Bounds on the charge gap of an acyclic C₁₁H₁₃ non-Kekulé triradical in the Pariser–Parr–Pople model

The molecule is C₁₁H₁₃, with the SMILES [CH2]C(=C)C=CC(C=C)=C([CH2])[CH2]. Its 11 carbons, numbered in that order, have one π orbital each, and the 10 bonds are 1–2–3, 4–5–6–7–8, 9–10, 2–4, 6–9 and 9–11. The Hamiltonian is H = −t Σ hᵢⱼ + U Σ nᵢ↑nᵢ↓ + Σ Vᵢⱼ(nᵢ − 1)(nⱼ − 1), where hᵢⱼ = Σσ (c†ᵢσ cⱼσ + h.c.) hops along a bond. Here t = 2.4 eV and U = 8 eV. The geometry is idealized as flat, with bonds of 1.4 Å and 120° angles; 1–2–4–5, 2–4–5–6, 4–5–6–9, 5–6–7–8 and 5–6–9–10 are trans. The last sum has each pair of atoms once. At r Å apart, Vᵢⱼ is the screened form U/(2√(1 + 0.6117r²)) rounded to 0.01 eV, which at the shortest distances gives 2.70 eV at 1.40 Å, 1.87 eV at 2.42 Å and 1.66 eV at 2.80 Å.

E(N) is the lowest energy of this finite lattice model with N π electrons and any spin. We bound Δ = E(12) + E(10) − 2E(11), the model's ionization energy less its electron affinity.

Bounds are rounded outwards (lower ones down, upper ones up). Differences and percentages come from the printed numbers.

The Hückel levels are ±5.145, ±4.282, ±2.924, ±2.060 and 0 (three times) eV, so 11 free electrons leave an open shell, with three in the three orbitals at 0 eV. The interaction alone is least for occupations such as 11111111110, 11111111111 and 21111111111, with 10, 11 and 12 electrons. The graph is bipartite, so particle–hole symmetry gives E(12) = E(10) + 8 eV.

energy | N = 10 | N = 11 | N = 12 | second difference
free electrons | −28.822 | −28.822 | −28.822 | 0.000
least interaction energy | 0 | 0 | 8 | 8
best determinant found (upper bounds) | −18.701 | −16.832 | −10.701 | 4.262
Lanczos vector (upper bounds) | −20.362 | −18.262 | −12.362 | 3.800

The Lanczos vectors have spins 0, 3/2 and 0. To prove Δ > 0, lower bounds on E(10) and E(12) must add up to more than 2×(−18.262) = −36.524 eV. For each N we minimize ⟨H⟩ over moments for which ⟨A†B⟩ is a positive semidefinite matrix and ⟨A†(Σnᵢ − N)⟩ = 0, and verify the dual solution in interval arithmetic. For N = 11 every multiplet has a member with total Sᶻ = ½, so that is fixed too. Rung 0 draws A and B from 1, cᵢσ, nᵢ, nᵢ↑nᵢ↓, cᵢ↑cᵢ↓ and the spins Sᵢ, and each later rung adds a family, all together with adjoints, spin-rotated images and i ↔ j.

rung | added | most moments | seconds | E(10) ≥ | E(11) ≥ | E(12) ≥ | Δ ≥ | Δ ≤
0 | – | 462 | 0.6 | −29.340 | −28.823 | −21.340 | −14.156 | 24.922
1 | nᵢ↓cᵢ↑ on the 11 atoms | 627 | 0.8 | −23.350 | −20.799 | −15.350 | −2.176 | 8.874
2 | c†ᵢσ cⱼσ′ and cᵢσ cⱼσ′ on the 10 bonds | 1422 | 6.0 | −22.089 | −19.657 | −14.089 | 0.346 | 6.590
3 | Sᶻᵢcⱼ↑ + S⁻ᵢcⱼ↓ on the 10 bonds | 1914 | 11 | −21.351 | −18.846 | −13.351 | 1.822 | 4.968
4 | nᵢcⱼ↑ on the 10 bonds | 2682 | 38 | −21.263 | −18.793 | −13.263 | 1.998 | 4.862
5 | c†ⱼ↓cᵢ↑cᵢ↓ on the 10 bonds | 3714 | 88 | −21.068 | −18.752 | −13.068 | 2.388 | 4.780

Rung 2 is the first to prove Δ > 0. By the last, 11 electrons are favoured over both 10 and 12 for every chemical potential between −18.262 + 21.068 = 2.806 and −13.068 + 18.262 = 5.194 eV. The last brackets on the three energies are 0.706, 0.490 and 0.706 eV wide, which makes that on Δ 2.392 eV wide, or 63% of the trial states' |Δ|.

Rung 4 gives these bounds when it is told less about the sector.

rung 4 with | E(10) ≥ | E(11) ≥ | E(12) ≥ | Δ ≥ | Δ ≤
no condition on Sᶻ | −21.263 | −18.814 | −13.263 | 1.998 | 4.904
only ⟨Σnᵢ⟩ = N | −21.263 | −18.814 | −13.263 | 1.998 | 4.904

These are some of the last rung's uncertified moments, with the trial states' in brackets.

moment | N = 10 | N = 11 | N = 12
⟨n₁⟩ | 0.892 (0.934) | 1.000 (1.000) | 1.109 (1.066)
⟨n₂⟩ | 0.938 (0.970) | 1.000 (1.000) | 1.062 (1.030)
⟨n₃⟩ | 0.898 (0.939) | 1.000 (1.000) | 1.102 (1.061)
⟨n₄⟩ | 0.876 (0.805) | 1.000 (1.000) | 1.124 (1.195)
⟨n₅⟩ | 0.933 (0.937) | 1.000 (1.000) | 1.067 (1.063)
⟨n₆⟩ | 0.865 (0.781) | 1.000 (1.000) | 1.135 (1.219)
⟨n₇⟩ | 0.954 (0.956) | 1.000 (1.000) | 1.046 (1.044)
Σ⟨nᵢ↑nᵢ↓⟩ | 1.116 (1.206) | 1.401 (1.472) | 2.116 (2.206)

For the plain Hubbard model on the same graph, in units of t, rung 3 gives:

model | E(10) | E(11) | E(12) | Δ ≥ | trial Δ | Δ ≤
Hubbard, U = 1t | [−10.304, −10.172] | [−9.915, −9.821] | [−9.304, −9.172] | 0.034 | 0.298 | 0.486
Hubbard, U = 2t | [−9.003, −8.725] | [−8.232, −8.033] | [−7.003, −6.725] | 0.060 | 0.616 | 1.014
Hubbard, U = 4t | [−7.260, −6.742] | [−5.875, −5.542] | [−3.260, −2.742] | 0.564 | 1.600 | 2.266